Frustrating spins 1 and 7/2 on a tetrahedron with a dangling site

Sites 1, 2, 3 have spin s = 7/2; sites 4, 5 have spin s = 1. H = Σ J Sᵢ·Sⱼ over 7 bonds:
J = 4 on 4–5
J = 1 on 1–3, 2–3, 3–4
J = x on 1–2, 1–4, 2–4
As x rises from 0, bound the first point x* at which the ground state's total spin changes.

Bounds are rounded outwards (lower ones down, upper ones up), and the intercepts and slopes of the states' lines are rounded up. Percentages come from the printed bounds.

Write H = A + xB. For x ≤ 0, Lieb–Mattis applies to the sublattices {1,2,4} and {3,5}, of spins 2×7/2 + 1 = 8 and 7/2 + 1 = 9/2, so S = 7/2. Let E be the lowest energy with S = 7/2, and F that of the other 12 sectors. Certified diagonalization (<0.1 s) gives, at x = 0:
S | multiplets | energy ≥ | slope ⟨B⟩ ≤
1/2 | 18 | −27.255 | −2.666
3/2 | 36 | −30.734 | 3.030
5/2 | 51 | −34.217 | 9.733
7/2 | 60 | −37.702 | 17.439
9/2 | 60 | −34.883 | 17.273
11/2 | 54 | −30.317 | 17.420
13/2 | 45 | −24.609 | 17.512
The 6 sectors left out have energy ≥ −17.827.

Split B into solvable pieces, with S(…) summing spins:
  0.5 S(1,2,4)² ≥ 0
Subtract the squares' s(s+1) terms, 1×15.75 + 0.5×2 = 16.75. So B ≥ −16.75. By Weyl, F ≥ −34.883 − 16.75x while E's state at x = 0 gives E ≤ −37.701 + 17.439x, so x* ≥ 2.818/34.189 ≥ 0.0824.

E and F are concave, so they lie above their chords and below their states' lines ⟨A⟩ + x⟨B⟩. The spin holds while one of E's lines is under F's chords, and has changed once one of F's lines is under E's chords. A coarse scan first finds the spin changed at x = 0.5, so start there.
x = 0.5: E ≥ −30.033 with line −35.965 + 11.868x, and F ≥ −30.048 (S = 5/2) with line −33.072 + 6.05x.
  −35.965 + 11.868x minus F's chord is −1.082 at 0 and 0.017 at 0.5, so x* ≥ 0.5×1.082/1.099 ≥ 0.4922.
  −33.072 + 6.05x minus E's chord is 4.63 at 0 and −0.014 at 0.5, so x* ≤ 0.5×4.63/4.644 ≤ 0.4985.
x = 0.495: E ≥ −30.0916 with line −36.0114 + 11.9595x, and F ≥ −30.0778 (S = 5/2) with line −33.1046 + 6.1149x.
  [0, 0.495] is safe: at worst, at 0.495, −30.091 < −30.078.
  −36.0114 + 11.9595x minus F's chord is −0.0136475 at 0.495 and 0.01635 at 0.5, so x* ≥ 0.495 + 0.005×0.0136475/0.0299975 ≥ 0.4972.
  −33.1046 + 6.1149x minus E's chord is 0.0138755 at 0.495 and −0.01415 at 0.5, so x* ≤ 0.495 + 0.005×0.0138755/0.0280255 ≤ 0.4975.

So 0.4972 ≤ x* ≤ 0.4975. The width is 0.060% of the lower end, and Weyl's bound reached 17% of that end. To first order in x, S = 5/2 would cross at (−34.217 + 37.702)/(17.439 − 9.733) ≈ 0.452. Classical spins start to cant near 0.437. Further diagonalization finds a ground state with S = 5/2 at x = 0.499 and 0.5; S = 1/2 at x = 1 and 1.5; S = 3/2 at x = 2; S = 5/2 at x = 3; S = 7/2 at x = 5; S = 5/2 at x = 10.